Bosons with attraction between neighbours on the honeycomb bilayer at filling 1

Each site of the infinite honeycomb bilayer (one layer directly above the other) holds any number of bosons, n = b†b. A site has 3 in-plane bonds and 1 interlayer bond.
H = −Σ_in-plane K_ij − 2 Σ_interlayer K_ij − ½ Σ_in-plane n_i n_j − Σ_interlayer n_i n_j + Σ u_i, with K_ij = b_i†b_j + h.c. and u = 5n(n − 1).
Bound e, the lowest energy per site at mean density ⟨n⟩ = 1.

Bounds and percentage ranges are rounded outwards (lower ends down, upper ends up). Gaps and other percentages come from the printed numbers.

Anderson's bound writes H as a sum of overlapping cluster Hamiltonians h, each at least its lowest level. Single bonds need no chemical potential here. Each h conserves N = Σ n, so small N can be diagonalized (levels at or near the minimum are rounded down, to certified floors). For the tail of large N, h is bounded by a sum of one-site floors, since ±K_ij ≤ n_i + n_j, and 2n_i n_j ≤ n_i² + n_j².
An in-plane bond has h = −K₁₂ − ½n₁n₂ + 0.2(u₁ + u₂). On |1, 1⟩, |2, 0⟩ (symmetrized) it is [−1/2, −2; −2, 2]. For N = 0…4 the lowest levels are 0, −1, −1.6085, −1.405, −0.541. For whole n the floor is 0.75n² − 2n ≥ 2n − 5.25 on each end, so h ≥ 2N − 10.5, which is at least −0.5 from N = 5 on.
An interlayer bond has 2 times the h of an in-plane bond.
So e ≥ 3/2 × (−1.6085) + 1/2 × (−3.217) ≥ −4.022.

For the star of bonds around a site, let h be 0.58u + 0.05n at the centre, plus the mean of 0.24u + 0.79n − 1.5K − 0.75n n_centre over its 3 in-plane neighbours, plus 0.18u + 0.35n − K − 0.5n n_centre for its interlayer neighbour. For N = 0…8 the lowest levels are 0, −1.149, −1.748, −2.097, −2.274, −2.2782, −2.073, −1.671, −1.086, and none is below −0.316 from there to N = 11. For whole n the floor is 2.275n² − 5.35n ≥ n − 4.075 on the centre, 0.275n² − (191/300)n ≥ n − 2.435 on each of 3 tips and 0.65n² − 1.55n ≥ n − 2.5 on one tip, so h ≥ N − 13.88, which is at least −1.88 from N = 12 on. The stars add up to H with u replaced by u + 1.19n, so e ≥ −1.19 − 2.2782 ≥ −3.469.

Trial states bound e from above. The best Gutzwiller product of one-site states that was found has probabilities P(0), P(1), … ≈ 0.197, 0.618, 0.174, 0.011, <0.001, … with |⟨b⟩| = 0.89. From its unrounded amplitudes, on-site energy 2.0913, neighbours' interaction −1.25 and hopping −3.9809 give e ≤ −3.139. Products of clusters of 2 sites, holding all the interlayer bonds, give −3.183. Those of 4 sites, holding 1/3 of the in-plane bonds and all the interlayer bonds, give −3.200.

In the table, a cluster's bonds first have equal weights within a class, each with its share of its ends. Then each u, n, K_ij and n_i n_j gets its own weight. The chemical potential is optimized for every entry. Sectors up to the listed N are certified one by one, on symmetric states, which hold the lowest level by Perron–Frobenius. Gaps from the reweighted bounds to −3.200 are relative to T = 3.98, the size of the hopping energy in the cluster product.
clusters | sites | N ≤ | states in the largest sector | e ≥ (equal) | e ≥ (reweighted) | gap | seconds
bonds | 2, 2 | 24 | 13 | −4.022 | −4.022 | 21% | 0.2
4-rings | 4 | 10 | 76 | −3.583 | −3.583 | 9.6% | 0.06
stars | 5 | 13 | 564 | −3.480 | −3.469 | 6.8% | 0.5
two 4-rings on one bond | 6 | 15 | 3936 | −3.449 | −3.431 | 5.8% | 0.8

Once averaged over the lattice's symmetries, a state has the same ⟨n⟩, ⟨u⟩ and ⟨K⟩ throughout each class, and reweighting exploits that. The optimum of the equally weighted two 4-rings on one bond has these uncertified averages:
part | averages | its best share of the class's u or K
α: 4 sites of degree 2 | ⟨n⟩ = 1.00, ⟨u⟩ = 1.66 | 0.32
β: 2 sites of degree 3 | ⟨n⟩ = 1.00, ⟨u⟩ = 1.77 | 0.68
4 in-plane bonds α–β | ⟨K⟩ = 1.61 | 1.00
2 interlayer bonds α–α | ⟨K⟩ = 1.62 | 0.15
1 interlayer bond β–β | ⟨K⟩ = 1.59 | 0.85
After reweighting, ⟨u⟩ = 1.74 on sites, ⟨K⟩ = 1.61 on in-plane bonds and ⟨K⟩ = 1.62 on interlayer bonds. Leaving the weights of n, of u or of the bonds unoptimized gives −3.431, −3.444 or −3.447. With all weights free, also making equivalent sites agree on every P(n) up to n = 4 adds nothing visible. At the reweighted optimum (−3.431) the 6-site cluster has N = 6, and P(n) ≈ 0.168, 0.670, 0.156, 0.006, <0.001, … on a site of degree 3, against 0.189, 0.633, 0.169, 0.009, <0.001, … in the cluster product. Thus −3.431 ≤ e ≤ −3.200, and the Gutzwiller bound is too high by 1.5% to 7.4% of T.

With the hopping scaled by s, using reweighted two 4-rings on one bond:
s | e ≥ | Gutzwiller e ≤ | its largest |⟨b⟩|
1/4 | −1.358 | −1.250 | 0
1/2 | −1.751 | −1.456 | 0.67
3/4 | −2.485 | −2.199 | 0.83
5/4 | −4.478 | −4.171 | 0.92
3/2 | −5.579 | −5.256 | 0.94
2 | −7.871 | −7.518 | 0.96
As e is concave in s, the true hopping energy at s = 1 is at least (−7.871 + 3.2)/1 = −4.671 and at most (−3.2 + 1.751)/0.5 = −2.898.